Cutting a C₂₀H₁₄ hydrocarbon with four hexagons into fragments: lower bounds in the extended Hubbard model

The molecule is C₂₀H₁₄, with the SMILES C=C1C=CC=C2C1=CC(=C)C1=C2C=CC2=CC=CC=C21. Its 20 carbons, numbered in that order, have one π orbital each, and the 23 bonds are 1–2–…–10, 11–12–…–20, 2–7, 6–12, 9–11, 11–20 and 15–20. The Hamiltonian is H = −Σ tᵢⱼhᵢⱼ + U Σ nᵢ↑nᵢ↓ + V Σ (nᵢ − 1)(nⱼ − 1), where hᵢⱼ = Σσ (c†ᵢσ cⱼσ + h.c.) hops along a bond. The hopping tᵢⱼ is 1.1 on 1–2, 3–4, 5–6, 7–8 and 9–10, 0.9 on 2–3, 2–7, 4–5, 6–7, 6–12, 8–9 and 9–11, and 1 on the other bonds, with U = 8 and V = 1.5 on the bonds.

We bound E₀, the lowest energy of this finite lattice model with 20 π electrons, using interacting pieces of at most six atoms.

Bounds are rounded outwards (lower ones down, upper ones up, after a tiny safety margin that can shift even round values). Gaps and percentages come from the printed numbers.

From above, the best determinant found, which breaks spin symmetry with |n↑ − n↓| up to 0.94, gives −6.729 and a matrix-product state of bond dimension 300 gives E₀ ≤ −8.671, with a hopping energy of −16.0. For a lower bound, put xᵢ = nᵢ − 1 and qᵢ = xᵢ²/2. Since Σxᵢ = 0, the on-site terms equal 8Σqᵢ. If H is cut into pieces, E₀ is at least the sum of their lowest eigenvalues, each taken over all electron numbers N and spins S (Anderson's bound).

Start with the bonds. Each term is shared equally among those of the 23 pieces that contain it. Like pieces share a row.

piece | how many | N, S | energy ≥
−1.1h₁₂ + 8q₁ + (8/3)q₂ + 1.5x₁x₂ | 2 | 2, 0 | −1.0012
−0.9h₂₃ + (8/3)q₂ + 4q₃ + 1.5x₂x₃ | 2 | 2, 0 | −1.1034
−0.9h₂₇ + (8/3)(q₂ + q₇) + 1.5x₂x₇ | 4 | 2, 0 | −1.3089
−1.1h₃₄ + 4(q₃ + q₄) + 1.5x₃x₄ | 1 | 2, 0 | −1.2804
−0.9h₄₅ + 4(q₄ + q₅) + 1.5x₄x₅ | 1 | 2, 0 | −0.9415
−1.1h₅₆ + 4q₅ + (8/3)q₆ + 1.5x₅x₆ | 2 | 2, 0 | −1.4667
−h₁₁,₁₂ + (8/3)(q₁₁ + q₁₂) + (3/2)x₁₁x₁₂ | 3 | 2, 0 | −1.5001
−h₁₂,₁₃ + (8/3)q₁₂ + 4q₁₃ + (3/2)x₁₂x₁₃ | 4 | 2, 0 | −1.2834
−h₁₃,₁₄ + 4(q₁₃ + q₁₄) + (3/2)x₁₃x₁₄ | 4 | 2, 0 | −1.1085

So E₀ ≥ −2×1.0012 − 2×1.1034 − 4×1.3089 − 1.2804 − 0.9415 − 2×1.4667 − 3×1.5001 − 4×1.2834 − 4×1.1085 = −28.6680. The pieces' ground states disagree: ⟨q₂⟩ is 0.086 in {1, 2} but 0.173 in {2, 7} (the trial state has 0.062). Moving a little of a term to the piece where it contributes the higher energy raises the sum.

The next table tunes the shares, then adds a free-electron piece that spans the whole graph (its minimum is −Σ|one-electron levels|), and then lets overlapping pieces trade terms Sᵢ·Sⱼ, xᵢxⱼ and longer hops that cancel in the sum. A piece that lies inside a larger one is dropped. A linking piece is a bond that those rings miss, with its neighbours if that makes at most six.

pieces | how many | atoms in each | equal | tuned | free piece | trades | gap/hopping energy | seconds
bonds | 23 | 2 | −28.67 | −28.22 | −21.66 | −21.66 | 81% | 5.4
stars (an atom and its neighbours) | 18 | 3–4 | −14.69 | −10.77 | −10.77 | −10.73 | 13% | 8.0
connected triples | 34 | 3 | −16.92 | −13.47 | −13.47 | −13.42 | 30% | 15
hexagons with linking pieces | 6 | 4–6 | −13.19 | −11.61 | −11.61 | −11.56 | 18% | 21
connected sets of four | 58 | 4 | −16.27 | −10.41 | −10.41 | −10.16 | 9.3% | 210
bonds with all their neighbours | 21 | 4–6 | −13.81 | −9.91 | −9.91 | −9.67 | 6.2% | 110

For the bonds with all their neighbours, the three steps remove 76%, 0% and 5% of the equal shares' gap. The stars end above the hexagons with linking pieces, although the latter have up to six atoms.

Here is a whole certificate on the hexagons with linking pieces, with the shares from the column “tuned” rounded. A piece's slack is its mean in the trial state less its bound.

piece | copies | N, S | energy ≥ | slack
−1.1h₁₂ − 0.4h₂₃ − 0.9h₂₇ + 8q₁ + 8.1q₂ + 1.7q₇ + 1.5x₁x₂ + x₂x₃ + 1.2x₂x₇ | 1 | 3, 1/2 or 5, 1/2 | −1.148 | 0.265
−0.5h₂₃ − 1.1(h₃₄ + h₅₆) − 0.9h₄₅ − 0.3h₆₇ − 0.1q₂ + 8(q₃ + q₄ + q₅) + 3.2q₆ + 0.5q₇ + 0.5x₂x₃ + 0.3x₂x₇ + 1.5(x₃x₄ + x₄x₅ + x₅x₆) + 0.4x₆x₇ | 1 | 6, 0 | −2.008 | 0.257
−0.6h₆₇ − 0.9h₆,₁₂ − 1.1h₇₈ − 0.5h₈₉ − 0.3h₁₁,₁₂ + 4.8q₆ + 5.8q₇ + 8q₈ − 0.1q₉ + 0.4q₁₁ + 4.9q₁₂ + 1.1x₆x₇ + 1.5(x₆x₁₂ + x₇x₈) + 0.5(x₈x₉ + x₁₁x₁₂) + 0.2x₉x₁₁ | 1 | 6, 0 | −1.841 | 0.879
−0.4h₈₉ − 1.1h₉,₁₀ − 0.9h₉,₁₁ + 8.1q₉ + 8q₁₀ + 1.2q₁₁ + x₈x₉ + 1.5x₉x₁₀ + 1.3x₉x₁₁ | 1 | 3, 1/2 or 5, 1/2 | −1.206 | 0.288
−0.7h₁₁,₁₂ − (h₁₁,₂₀ + h₁₂,₁₃ + h₁₃,₁₄ + h₁₄,₁₅) − 0.6h₁₅,₂₀ + 6.4q₁₁ + 3.1q₁₂ + 8(q₁₃ + q₁₄) + 4.2q₁₅ + 4.9q₂₀ + x₁₁x₁₂ + 1.5(x₁₁x₂₀ + x₁₂x₁₃ + x₁₃x₁₄ + x₁₄x₁₅) + 0.8x₁₅x₂₀ | 1 | 6, 0 | −2.854 | 0.833
−(h₁₅,₁₆ + h₁₆,₁₇ + h₁₇,₁₈ + h₁₈,₁₉ + h₁₉,₂₀) − 0.4h₁₅,₂₀ + 3.8q₁₅ + 8(q₁₆ + q₁₇ + q₁₈ + q₁₉) + 3.1q₂₀ + 1.5(x₁₅x₁₆ + x₁₆x₁₇ + x₁₇x₁₈ + x₁₈x₁₉ + x₁₉x₂₀) + 0.7x₁₅x₂₀ | 1 | 6, 0 | −2.643 | 0.506

So E₀ ≥ −1.148 − 2.008 − 1.841 − 1.206 − 2.854 − 2.643 = −11.700. The slacks add up to 3.028, which is this certificate's gap up to rounding, and 29% of that lies in the piece on {6, 7, 8, 9, 11, 12}. The best entry in the table of all the cuts gives −9.67 ≤ E₀ ≤ −8.671.